Slowest relaxation of a stirred mixture of 4 species

N particles react by
2A ⇌ A + B, k = 1 forward, 3 back
2A ⇌ 2B, k = 2 forward, 18 back
A + B ⇌ 2B, k = 2 forward, 6 back
A + C ⇌ B + C, k = 1 forward, 3 back
A + D ⇌ B + D, k = 1 forward, 3 back
A + D ⇌ 2C, k = 1 forward, 3 back
B + D ⇌ 2C, k = 2 forward, 2 back
at rates k·nn′/N, or k·n(n − 1)/N for like reactants. Bound the master equation's least nonzero decay rate Δ, over all compositions, as N → ∞.

All bounds are rounded outwards (lower ones down, upper ones up). The percentage width comes from the printed bounds.

Write dp/dt = −Hp/N. Detailed balance holds at A:B:C:D = 3:1:1:1, so H is similar to a sum of positive terms hᵢⱼ, one for each pair of particles. It conserves n(C) + 2n(D). Two particles: H = [[6,−3,−36], [−2,5,−12], [−4,−2,48]] on AA,AB,BB; H = [[1,−3], [−1,3]] on AC,BC; H = [[2,−3,−6], [−1,5,−4], [−1,−2,10]] on AD,BD,CC; and H = 0 on any other pair. So a pair term has norm at most 51.552.

Upper bounds. The fractions obey a′ = −5a² + ab − ac − 2ad + 42b² + 3bc + 3bd + 3c², b′ = 5a² − ab + ac + ad − 42b² − 3bc − 5bd + 2c², c′ = 2ad + 4bd − 10c², d′ = −ad − 2bd + 5c². Near an equilibrium, linear observables are eigenfunctions up to an error of order 1/√N, so each nonzero eigenvalue x of the linearized dynamics is at least Δ. Among the species present, its matrix is minus the Jacobian. For absent species it is instead minus the rate matrix of one such particle in that background, which counts as lost when a reaction leaves two of them. A search for equilibria with low x gave these examples. By composition A:B:C:D,
0:0:0:1 has [[2,−3,0,0], [−1,5,0,0], [0,0,0,0], [0,0,0,0]], x²(x² − 7x + 7) = 0, so Δ ≤ (7 − √21)/2 ≤ 1.20872.
3:1:0:0 has [[29,−87,0,0], [−29,87,0,0], [0,0,0,0], [0,0,0,5]]/4, x²(4x − 5)(x − 29) = 0, so Δ ≤ 5/4.
108:36:6:1 has [[1052,−3153,−36,108], [−1051,3155,−24,72], [−2,−4,120,−360], [1,2,−60,180]]/151, x²(22801x² − 680557x + 1266937) = 0, so Δ ≤ 1.995.
3:1:1:1 has [[32,−93,−6,3], [−31,95,−4,2], [−2,−4,20,−10], [1,2,−10,5]]/6, x²(12x² − 304x + 1099) = 0, so Δ ≤ (76 − √2479)/6 ≤ 4.369.
3:1:2:4 has [[39,−105,−12,3], [−35,113,−8,2], [−8,−16,40,−10], [4,8,−20,5]]/10, x²(10x² − 197x + 732) = 0, so Δ ≤ 4.970.

Lower bounds. H² sums products of pair terms that coincide (≥ 0), share one particle (T) or are disjoint (R ≥ 0). If T + tR ≥ κH for n particles and some fixed t, averaging over the n-subsets of N particles gives T + tR(n − 3)/(N − 3) ≥ κH(N − 2)/(n − 2). For large N the left side is at most H², so Δ ≥ κ/(n − 2). For n = 3, κ is the least generalized eigenvalue away from the zero mode. On the classes of connected states on which H acts:
AAA,AAB,ABB,BBB: H = [[18,−6,−36,0], [−6,16,−18,−108], [−12,−6,58,−36], [0,−4,−4,144]], T = [[234,−66,−720,1944], [−66,536,−198,−10908], [−240,−66,1466,−4932], [72,−404,−548,13896]], 11κ³ − 1442κ² + 38963κ − 262272 = 0, κ = 10.45
AAC,ABC,BBC: H = [[8,−6,−36], [−4,9,−18], [−4,−3,54]], T = [[38,−21,−216], [−14,88,−402], [−24,−67,618]], 24κ² − 439κ + 1525 = 0, κ = 4.662
AAD,ABD,ACC,BBD,BCC: H = [[10,−6,−6,−36,0], [−4,12,−4,−18,−6], [−2,−2,12,0,−6], [−4,−3,0,58,−4], [0,−1,−2,−4,16]], T = [[68,−42,−48,−432,216], [−28,132,−6,−510,−12], [−16,−3,54,132,−132], [−48,−85,44,1034,−224], [24,−2,−44,−224,152]], 1343κ⁴ − 49769κ³ + 530318κ² − 1675536κ + 897120 = 0, κ = 0.6679
ACD,BCD,CCC: H = [[3,−6,−18], [−2,8,−12], [−1,−2,30]], T = [[22,−9,−342], [−3,52,−258], [−19,−43,600]], 12κ² − 296κ + 1117 = 0, κ = (74 − 5√85)/6
ADD,BDD,CCD: H = [[4,−6,−6], [−2,10,−4], [−2,−4,10]], T = [[14,−42,0], [−14,56,−14], [0,−14,14]], κ² − 7κ + 7 = 0, κ = (7 − √21)/2
So Δ ≥ 0.667.
For n = 4, t = 1, κ is the least generalized eigenvalue away from the zero mode. On the worst classes of connected states on which H acts:
AAAD,AABD,AACC,ABBD,ABCC,BBBD,BBCC: H = [[24,−9,−6,−36,0,0,0], [−9,25,−4,−24,−6,−108,0], [−3,−2,20,0,−9,0,−36], [−12,−8,0,70,−4,−45,−6], [0,−2,−6,−4,23,0,−24], [0,−4,0,−5,0,159,−4], [0,0,−4,−1,−4,−6,70]], T + R = [[510,−210,−168,−1260,252,2592,432], [−210,992,−36,−888,−96,−13068,864], [−84,−18,308,228,−246,432,−1116], [−420,−296,152,3104,−246,−7686,−504], [84,−32,−164,−246,506,540,−1380], [96,−484,32,−854,60,18438,−832], [24,48,−124,−84,−230,−1248,2536]], κ = 2.182
AADD,ABDD,ACCD,BBDD,BCCD,CCCC: H = [[14,−9,−6,−36,0,0], [−6,19,−4,−24,−6,0], [−4,−4,14,0,−9,−36], [−4,−4,0,68,−4,0], [0,−2,−3,−8,21,−24], [0,0,−1,0,−2,60]], T + R = [[180,−150,−72,−828,252,216], [−100,386,−24,−1224,−48,288], [−48,−24,164,312,−186,−2088], [−92,−204,52,2280,−278,96], [56,−16,−62,−556,386,−1512], [4,8,−58,16,−126,3000]], κ = 2.924
ACDD,BCDD,CCCD: H = [[5,−9,−18], [−3,13,−12], [−2,−4,30]], T + R = [[58,−60,−342], [−20,160,−300], [−38,−100,642]], 19κ² − 597κ + 4040 = 0, κ = 9.863
ADDD,BDDD,CCDD: H = [[6,−9,−6], [−3,15,−4], [−3,−6,10]], T + R = [[42,−126,0], [−42,168,−28], [0,−42,28]], κ² − 14κ + 28 = 0, κ = 7 − √21
So Δ ≥ 1.09.

Lower bounds on Δ as n grows. Knabe's version uses only the n-particle gap ε and the pair term's norm, and the other columns are κ/(n − 2):
n | largest matrix | gap ε of H ≥ | Knabe (ε − 51.552)/(n − 2) | t = 0 | t = 1 | t = 100 | seconds
3 | 5 | 9.534 | none | 0.667 | 0.667 | 0.667 | 0.05
4 | 7 | 12.45 | none | 0.989 | 1.09 | 1.136 | 0.07
5 | 9 | 14 | none | 1.09 | 1.166 | 1.191 | 0.08
7 | 15 | 16.61 | none | 1.157 | 1.20871 | 1.20871 | 0.1
10 | 26 | 20.33 | none | 1.189 | 1.20871 | 1.20871 | 0.2
15 | 51 | 26.43 | none | 1.20871 | 1.20871 | 1.20871 | 0.4
25 | 126 | 38.55 | none | 1.20871 | 1.20871 | 1.20871 | 2

So 1.20871 ≤ Δ ≤ 1.20872, a width of under 0.001% of the upper bound. A worst state (uncertified) at n = 25, t = 100 has mean composition 3:<1:2:95%, against 0:0:0:100% for the best equilibrium above.